Ground-state phase diagram of the Ising model on the AlB₂-type lattice

The infinite AlB₂-type lattice consists of the integer points (x, y, z) with z even and x − y divisible by 3 (type A), or z odd and x − y not divisible by 3 (type B), with metric R² = 2x² + 2xy + 2y² + z². Each site has a spin σ = ±1, and H = Σ J σᵢσⱼ + Σ Y σᵢσⱼσₖσₗ, counting each pair once, with couplings labelled by symmetry class. Y acts on every image of the tetrahedron (0,0,0), (1,0,1), (0,1,1), (0,0,2) (2 per site).

class | R² | example | pairs per site
1 | 2 | (1,0,1) to (0,1,1), B–B | 1
2 | 3 | (0,0,0) to (1,0,1), A–B | 4
3 | 4 | (1,0,−1) to (1,0,1), B–B | 2/3

Bound the ground-state energy per site, E₀, for all real J₁, J₂, J₃ and Y.

With spatial averages C = ⟨σᵢσⱼ⟩ and U = ⟨σᵢσⱼσₖσₗ⟩, the energy per site is E = J₁C₁ + 4J₂C₂ + (2/3)J₃C₃ + 2YU. An inequality that holds in every state of a small cluster can be averaged over all the cluster's symmetry images. That makes it a linear constraint on these moments in any configuration, periodic or not. Below, a, b, c, … are the values on a cluster's sites, in order, and brackets give the classes of their pairs.

On the triangle a (1,0,−1), b (0,0,0), c (1,0,1) [ab, bc in class 2; ac in 3], ⟨(a−b+c)²⟩ = 3 − 4C₂ + 2C₃ ≥ 1, as the sum is odd, so L₁ = 1 − 2C₂ + C₃ ≥ 0.
On the sites of L₁, (a+b+c)² ≥ 1 gives L₂ = 1 + 2C₂ + C₃ ≥ 0.
On the triangle a (0,0,0), b (1,0,1), c (0,1,1) [bc in 1; ab, ac in 2], (b+c−a)² ≥ 1 gives L₃ = 1 + C₁ − 2C₂ ≥ 0.
On the sites of L₃, (a+b+c)² ≥ 1 gives L₄ = 1 + C₁ + 2C₂ ≥ 0.
On the tetrahedron a (0,0,0), b (1,0,1), c (0,1,1), d (0,0,2), add these lines, whose means follow the arrows:
  −(ab + ac + bd + cd) → −4C₂
  2abcd → 2U
Over 2⁴ states the least sum is −2, so L₅ = 1 − 2C₂ + U ≥ 0.
On the sites of L₅, add:
  ab + ac + bd + cd → 4C₂
  2abcd → 2U
Over 2⁴ states the least sum is −2, so L₆ = 1 + 2C₂ + U ≥ 0.

These, with the obvious 1 − C₁ ≥ 0, 1 − C₃ ≥ 0 and 1 − U ≥ 0, enclose a polytope with 9 vertices. As E is linear, its least value at a vertex bounds E₀ from below.

vertex | k with Lₖ = 0 | C₁ | C₂ | C₃ | U | E
I | 1, 3, 5 | 1 | 1 | 1 | 1 | (3J₁ + 12J₂ + 2J₃ + 6Y)/3
II | 2, 4, 6 | 1 | −1 | 1 | 1 | (3J₁ − 12J₂ + 2J₃ + 6Y)/3
III | 3, 4, 5, 6 | −1 | 0 | 1 | −1 | (2J₃ − 3J₁ − 6Y)/3
IV | 5, 6 | 1 | 0 | 1 | −1 | (3J₁ + 2J₃ − 6Y)/3
V | 1, 2 | 1 | 0 | −1 | 1 | (3J₁ − 2J₃ + 6Y)/3
VI | 1, 2, 5, 6 | 1 | 0 | −1 | −1 | (3J₁ − 2J₃ − 6Y)/3
VII | 3, 4 | −1 | 0 | 1 | 1 | (2J₃ + 6Y − 3J₁)/3
VIII | 1, 2, 3, 4 | −1 | 0 | −1 | 1 | (6Y − 3J₁ − 2J₃)/3
IX | 1, 2, 3, 4, 5, 6 | −1 | 0 | −1 | −1 | (−3J₁ − 2J₃ − 6Y)/3

Periodic structures realize these:
I: σ = +1 everywhere.
II: σ = +1 on type A and σ = −1 on type B.
III: σ = +1 only where x − y ≡ 1 mod 3 (3-site cell).
IV: σ = −1 only where z ≡ 0 mod 4 (6-site cell).
V: σ = −1 only where z ≡ 1 mod 4 (6-site cell).
VI: σ = −1 only where z ≡ 0, 3 mod 4 (6-site cell).
VII: σ = −1 only where 4x − 4y + 3z ≡ 0, 5, 11 mod 12 (6-site cell).
VIII: σ = −1 only where 4x − 4y + 3z ≡ 0, 5, 7 mod 12 (6-site cell).
IX: σ = −1 only where 4x − 4y + 3z ≡ 1, 11 mod 12 (6-site cell).

As all 9 are realized, the bound is always exact. A realized vertex is a ground state wherever no adjacent vertex (in brackets) is lower, for example:
VII: J₁ + 2J₂ ≥ 0 (I), J₁ ≥ 2J₂ (II), Y ≤ 0 (III), J₃ ≤ 0 (VIII).
VIII: 3J₁ + 6J₂ + 2J₃ ≥ 0 (I), 3J₁ + 2J₃ ≥ 6J₂ (II), J₁ ≥ 0 (V), J₃ ≥ 0 (VII), Y ≤ 0 (IX).
IX: 3J₁ + 6J₂ + 2J₃ + 6Y ≥ 0 (I), 3J₁ + 2J₃ + 6Y ≥ 6J₂ (II), J₃ ≥ 0 (III), J₁ ≥ 0 (VI), Y ≥ 0 (VIII).

The last table starts from the box in which each moment has its own range, and admits the Lₖ by cluster size. It counts the region's vertices and those that a structure realizes. The searches whose results were kept took 0.6 s.

inequalities | vertices | realized | relative volume
none | 16 | 2 | 4.00
up to 3 sites | 10 | 8 | 1.33
up to 4 sites | 9 | 9 | 1.00